Three protons and four neutrons in the 0f7/2 shell with a Gaussian force: bounds on the lowest T = 1/2 level

Three protons and four neutrons occupy one j = 7/2 orbit, a finite basis of 16 states, as in the simplest model of ⁴⁷V on a ⁴⁰Ca core. In MeV,
H = −2 n₀ − 1.64 n₁ − 1.22 n₂ − 0.93 n₃ − 0.75 n₄ − 0.72 n₅ − 0.65 n₆ − 1.33 n₇,
where n_J counts the pairs of angular momentum J = 0, …, 7 (isospin 1 for even J, 0 for odd). The pair energies come, scaled and rounded, from an attraction ∝ exp(−r²/μ²) that is the same in all partial waves, with μ = 1 in units of the oscillator length. Bound E, the lowest of the 180 levels with isospin T = 1/2 and any total spin I.

Bounds are rounded outwards (lower ones down, upper ones up), and the certificate's collected terms down. Gaps and percentages come from the printed numbers.

⟨H⟩ depends only on the mean n_J ≥ 0, so minimizing it under any conditions that every state obeys bounds E from below. There are 7·6/2 = 21 pairs, so E ≥ 21·(−2) = −42. Written as a sum over pairs, T² fixes Y = n₀ + n₂ + n₄ + n₆ at T(T + 1)/2 + 3·7·5/8 = 27/2. These sum rules give −39.30, at n₀ = 27/2 and n₁ = 15/2.

The square of the rank-k multipole operator (k = 1, …, 7) can't be negative. Recoupled into pairs, it is G_k = 7 + 2 Σ R_k(J) n_J ≥ 0, with R_k(J) = −8(−1)^J{7/2 7/2 J; 7/2 7/2 k} (a 6j symbol). The isovector one (k ≥ 1) is G′_k = 21 + 2 (Σ_(J even) − 3 Σ_(J odd)) R_k(J) n_J ≥ 0. The SO(5) quasi-spin Casimir gives n₀ = [(7 − v)(15 − v)/4 + t(t + 1) − 3/4]/8 at seniority v and reduced isospin t. State counting allows (v, t) = (1, 1/2), (3, 3/2), (3, 1/2), (5, 3/2), (5, 1/2) and (7, 1/2), with n₀ = 21/8, 15/8, 3/2, 1, 5/8 and 0, so n₀ ≤ 21/8.

Of these 15 inequalities the minimum violates seven. Each step imposes the violated one that raises the bound most. Only the closest runners-up are named, and bounds come from the unrounded minima.
1. G₃ = 7 − (462 n₀ + 286 n₁ + 22 n₂ − 186 n₃ − 202 n₄ + 6 n₅ + 238 n₆ − 98 n₇)/231 is −205/7 there. Imposing G₃ ≥ 0 gives E ≥ −30.09, at n₀ = 411/88, n₂ = 777/88 and n₇ = 15/2. In its place, n₀ ≤ 21/8 would give −30.82, G₁ (which was −34) would give −32.76 and G′₇ (which was −41) would give −32.94.
2. G₇ = 7 − (12870 n₀ − 10010 n₁ + 6006 n₂ − 2730 n₃ + 910 n₄ − 210 n₅ + 30 n₆ − 2 n₇)/6435 is −10.6 there. Imposing G₇ ≥ 0 gives E ≥ −28.52, at n₀ ≈ 0.9567, n₁ ≈ 4.255, n₂ ≈ 12.543 and n₇ ≈ 3.245. In its place, G′₁ (which was −38) would give −28.99, n₀ ≤ 21/8 would give −29.22 and G₁ (which was −5.0) would give −29.29.
3. G₁ = 7 − (126 n₀ + 118 n₁ + 102 n₂ + 78 n₃ + 46 n₄ + 6 n₅ − 42 n₆ − 98 n₇)/63 is −18.1 there. Imposing G₁ ≥ 0 gives E ≥ −26.23, at n₀ ≈ 4.62, n₁ ≈ 2.00, n₄ ≈ 6.06, n₆ ≈ 2.82 and n₇ ≈ 5.50. In its place, G′₇ (which was −12) would give −26.58.
4. G′₁ = 21 − (126 n₀ − 354 n₁ + 102 n₂ − 234 n₃ + 46 n₄ − 18 n₅ − 42 n₆ + 294 n₇)/63 is −5.2 there. Imposing G′₁ ≥ 0 gives E ≥ −25.65, at n₀ = 197/48, n₁ ≈ 2.38, n₄ = 49/8, n₆ = 157/48 and n₇ ≈ 5.12. In its place, n₀ ≤ 21/8 would give −25.76.
5. Imposing n₀ ≤ 21/8 gives E ≥ −25.20, at n₀ = 21/8, n₁ ≈ 2.38, n₂ ≈ 3.12, n₄ ≈ 3.84, n₆ ≈ 3.91 and n₇ ≈ 5.12. In its place, G₅ (which was −7.5) would give −25.23.
6. G′₂ = 21 + (210 n₀ − 510 n₁ + 98 n₂ − 30 n₃ − 70 n₄ + 330 n₅ − 70 n₆ − 294 n₇)/105 is −1.90 there. Imposing G′₂ ≥ 0 gives E ≥ −25.09, at n₀ = 21/8, n₁ ≈ 2.10, n₂ ≈ 3.40, n₃ ≈ 0.348, n₄ ≈ 3.39, n₆ ≈ 4.09 and n₇ ≈ 5.05.
Now all 15 hold, and G₇ is no longer tight. For a certificate, subtract the conditions with rounded multipliers, collect terms, and give all 21 pairs the lowest coefficient:
H ≥ H − 0.2305 G₃ − 0.275 G₁ − 0.1108 G′₁ − 0.2583 (21/8 − n₀) − 0.06029 G′₂ − 0.5399 (Y − 27/2)
≥ −0.5208 − 1.1696 n₀ − 1.1693 n₁ − 1.1696 n₂ − 1.1695 n₃ − 1.1696 n₄ − 0.9090 n₅ − 1.1695 n₆ − 1.1697 n₇
≥ −0.5208 − 21·1.1697 ≥ −25.09.
Leaving out one group at a time, the linear program falls to −26.74 without the odd-rank G_k, to −25.76 without the G′_k and to −25.15 without seniority, and can spare the even-rank G_k.

Trial states in this sector bound E from above. The one of seniority 1, with n_J ≈ 2.63, 0.63, 2.01, 1.46, 3.63, 2.29, 5.24, 3.13, gives E ≤ −22.01. The best T = 1/2 vector in 313 determinants (10 ms), with n_J ≈ 2.05, 1.12, 3.19, 1.19, 3.35, 1.26, 4.90, 3.94, gives E ≤ −22.77. The best vector's excess of 2.32 MeV over −25.09 comes from the certificate's terms (multiplier times value in the unrounded state), led by 0.06029·9.72 for G′₂ (25%), 0.1108·5.21 for G′₁ (25%), 0.2305·1.69 for G₃ (17%), 0.2607·1.26 for n₅ (14%) and 0.275·1.00 for G₁ (12%).

For O of the form a†a†a† (T1) or a†a†a (T2), the three-body terms of O†O + OO† ≥ 0 cancel, which leaves 37 matrix conditions on the n_J, of size ≤ 8. Step 6 violates 20, above all T2 at rank 3/2 and isospin 1/2. That one implies −35 n₀ − 102 n₁ + 83 n₂ + 48 n₃ + 4 n₄ + 147 n₅ − 24 n₆ − 25 n₇ ≥ 0, where step 6 has −218, and this cut alone gives −24.75. With all 37, a minimum (uncertified) has n_J ≈ 2.40, 1.35, 3.47, 1.08, 3.04, 0.85, 4.58, 4.22.
conditions | E ≥ | gap | time
sum rules | −39.30 | 493% | <1 ms
linear program | −25.09 | 69% | 1 ms
+ T1 | −24.28 | 45% | 20 ms
+ T2 | −23.75 | 29% | 40 ms
Gaps to the upper bound are shares of the 3.35 MeV of binding below −19.42, the mean energy of all T = 1/2 states. So −23.75 ≤ E ≤ −22.77 MeV, with the lower bound from the T2 row, whose own certificate isn't printed.

For 7 nucleons, each isospin has its own value of Y, and so its own two lower bounds and upper bound:
T | levels | linear program | + T1, T2 | E ≤
1/2 | 180 | −25.09 | −23.75 | −22.77
3/2 | 111 | −23.99 | −22.68 | −21.66
5/2 | 21 | −21.64 | −20.88 | −19.81
7/2 | 1 | −17.99 | −17.86 | −17.47
This proves that T = 1/2 lies lowest, by at least 0.09 MeV.